Intermediate Hamiltonians for an ion with a frozen exponential core

In the continuum in three dimensions, H = −½∇² + V(r) in atomic units, with V(r) = −6/r − 2(1/r + 3)e^(−6r). Bound the lowest level E with ℓ = 0 and with ℓ = 1, by splitting off a solvable Coulomb Hamiltonian H₀ and projecting the rest on N functions. Errors, in brackets, are relative to the binding energy.

Bounds are rounded outwards (lower ones down, upper ones up), and the Sturmians' κ and Z in the safe direction. Errors come from the printed numbers.

Write H = H₀ + W with W > 0. By Cauchy–Schwarz, W ≥ Σ|i⟩(B⁻¹)ᵢⱼ⟨j| for any N functions, where Bᵢⱼ = ⟨i|1/W|j⟩. Bazley takes H₀'s lowest eigenstates, so the levels are bounded below by those of an N×N matrix, but capped at the first level of H₀ that is left out. Ritz's upper bound uses ⟨i|W|j⟩ in place of B⁻¹. Integrals and eigenvalues are enclosed in interval arithmetic, and errors are measured from the middle of a validated node count's interval. The tables give that matrix's lowest eigenvalue, the cap, and the resulting bounds.

For ℓ = 0, −26.7824819 < E < −26.7824818, and the next level is between −5.3224 and −5.3223. The base potential −8/r leaves W = 2/r + (−2/r − 6)e^(−6r). H₀'s levels begin −32, −8 and −32/9, and its first two reduced radial functions are r e^(−8r) and (1 − 4r)r e^(−4r). In the first, ⟨1/W⟩ ≈ 0.1942747, whose inverse 5.14735 replaces ⟨W⟩ = 6960/1331 ≈ 5.22915. For N = 2, with normalized functions, B ≈ [[0.194275, −0.0201828], [−0.0201828, 0.398464]] and B⁻¹ ≈ [[5.17457, 0.262100], [0.262100, 2.52291]].
N | matrix's lowest | cap | lower | Ritz | lower, next level
1 | −26.8526 | −8 | −26.853 (0.26%) | −26.770 (0.047%) | −8.00 (50%)
2 | −26.8286 | −32/9 | −26.829 (0.17%) | −26.7772 (0.020%) | −5.48 (3.0%)
3 | −26.8235 | −2 | −26.824 (0.16%) | −26.7783 (0.016%) | −5.421 (1.9%)
4 | −26.8215 | −1.28 | −26.822 (0.15%) | −26.7786 (0.014%) | −5.406 (1.6%)
6 | −26.82003 | −32/49 | −26.821 (0.14%) | −26.7789 (0.013%) | −5.397 (1.4%)

Bound Coulomb states are not complete, but the Sturmians Sₙ, which are r e^(−κr) times Laguerre polynomials orthonormal in the weight 1/r, are. With a base −Z/r, they make H₀ + ½κ² diagonal, with entries κ(n + 1) − Z for n = 0, 1, …. Projecting W on Sₙ/r then proves E ≥ −½κ² if that diagonal plus B⁻¹ is positive, and no omitted entry is negative. Any Z ≥ 8 keeps W positive, and Z is taken about as large as the omitted entries allow. The Ritz column uses its own κ, at which −½κ² is its result. For N = 1, κ = 7.31976 and Z = 14.6 give the entries −7.28024 and 0.03952, and B⁻¹ ≈ 7.2802424 lifts the first to 2.4×10⁻⁶. For N = 2, κ = 7.31888 and Z = 21 give the entries −13.68112, −6.36224 and 0.95664. Then B ≈ [[0.0730458853, 0.00202339583], [0.00202339583, 0.0710589494]], and the sum [[0.01971178, −0.3901297], [−0.3901297, 7.721692]] has determinant 7.1×10⁻⁶.
N | κ | Z | lower | Sturmian Ritz | time
1 | 7.31976 | 14.6 | −26.7895 (0.026%) | −26.62 (0.61%) | 40 ms
2 | 7.31888 | 21 | −26.78301 (0.0020%) | −26.7761 (0.024%) | 90 ms
3 | 7.31880933 | 29 | −26.7824851 (0.000012%) | −26.78229 (0.00072%) | 0.2 s
From below, one Sturmian beats the best result with six bound states.

For ℓ = 1, −4.95256522 < E < −4.95256521, and the next level is between −2.1177 and −2.1176. With the base −8/r, H₀'s levels begin −8, −32/9 and −2, and its first two reduced radial functions are r²e^(−4r) and (1 − 4r/3)r²e^(−8r/3). In the first, ⟨1/W⟩ ≈ 0.344569, whose inverse 2.90218 replaces ⟨W⟩ = 53916/16807 ≈ 3.20795. For N = 2, with normalized functions, B ≈ [[0.344569, −0.0982748], [−0.0982748, 0.788184]] and B⁻¹ ≈ [[3.00919, 0.375201], [0.375201, 1.31552]].
N | matrix's lowest | cap | lower | Ritz | lower, next level
1 | −5.098 | −32/9 | −5.10 (3.0%) | −4.79 (3.3%) | −3.56 (68%)
2 | −5.0411 | −2 | −5.042 (1.8%) | −4.913 (0.80%) | −2.190 (3.4%)
3 | −5.0262 | −1.28 | −5.027 (1.5%) | −4.926 (0.54%) | −2.174 (2.7%)
4 | −5.0199 | −8/9 | −5.020 (1.4%) | −4.930 (0.46%) | −2.166 (2.3%)
6 | −5.0146 | −0.5 | −5.015 (1.3%) | −4.934 (0.37%) | −2.161 (2.0%)

The deeper base −25/r, tuned for N = 6, has the levels −625/8, −625/18 and −625/32. In its lowest state, ⟨1/W⟩ ≈ 0.01103457, whose inverse 90.6243 replaces ⟨W⟩ ≈ 111.416. For N = 2, with normalized functions, B ≈ [[0.01103457, −0.003715667], [−0.003715667, 0.02665042]] and B⁻¹ ≈ [[95.0885, 13.2575], [13.2575, 39.3712]].
N | matrix's lowest | cap | lower | Ritz | lower, next level
1 | 12.50 | −625/18 | −34.8 (603%) | 33.3 (772%) | −34.8 (1540%)
2 | −3.811 | −625/32 | −19.6 (296%) | −3.16 (36%) | −19.6 (826%)
3 | −4.9272 | −12.5 | −12.50 (152%) | −4.84 (2.3%) | −12.5 (490%)
4 | −4.9687 | −625/72 | −8.69 (75%) | −4.934 (0.37%) | −8.69 (310%)
6 | −4.9689 | −625/128 | −4.969 (0.33%) | −4.934 (0.37%) | −4.89 (131%)
The cap sets the lower bound on E at N = 1, 2, 3 and 4.

With Sturmians, the entries are κ(n + 2) − Z. For N = 1, κ = 3.1529 and Z = 9.4 give the entries −3.0942 and 0.0587, and B⁻¹ ≈ 3.09432 lifts the first to 0.00012. For N = 2, κ = 3.14789 and Z = 12.5 give the entries −6.20422, −3.05633 and 0.09156. Then B ≈ [[0.160943836, 0.00625865714], [0.00625865714, 0.161538341]], and the sum [[0.0185031, −0.241094], [−0.241094, 3.14349]] has determinant 0.000038.
N | κ | Z | lower | Sturmian Ritz | time
1 | 3.1529 | 9.4 | −4.971 (0.37%) | −4.910 (0.86%) | 50 ms
2 | 3.14789 | 12.5 | −4.9547 (0.043%) | −4.942 (0.21%) | 0.1 s
3 | 3.147332 | 15.7 | −4.95285 (0.0058%) | −4.9499 (0.054%) | 0.2 s
4 | 3.147272 | 18 | −4.952661 (0.0019%) | −4.95193 (0.013%) | 0.3 s
6 | 3.14724204 | 25 | −4.9525663 (0.000022%) | −4.952539 (0.00053%) | 0.4 s
From below, two Sturmians beat the best result with six bound states.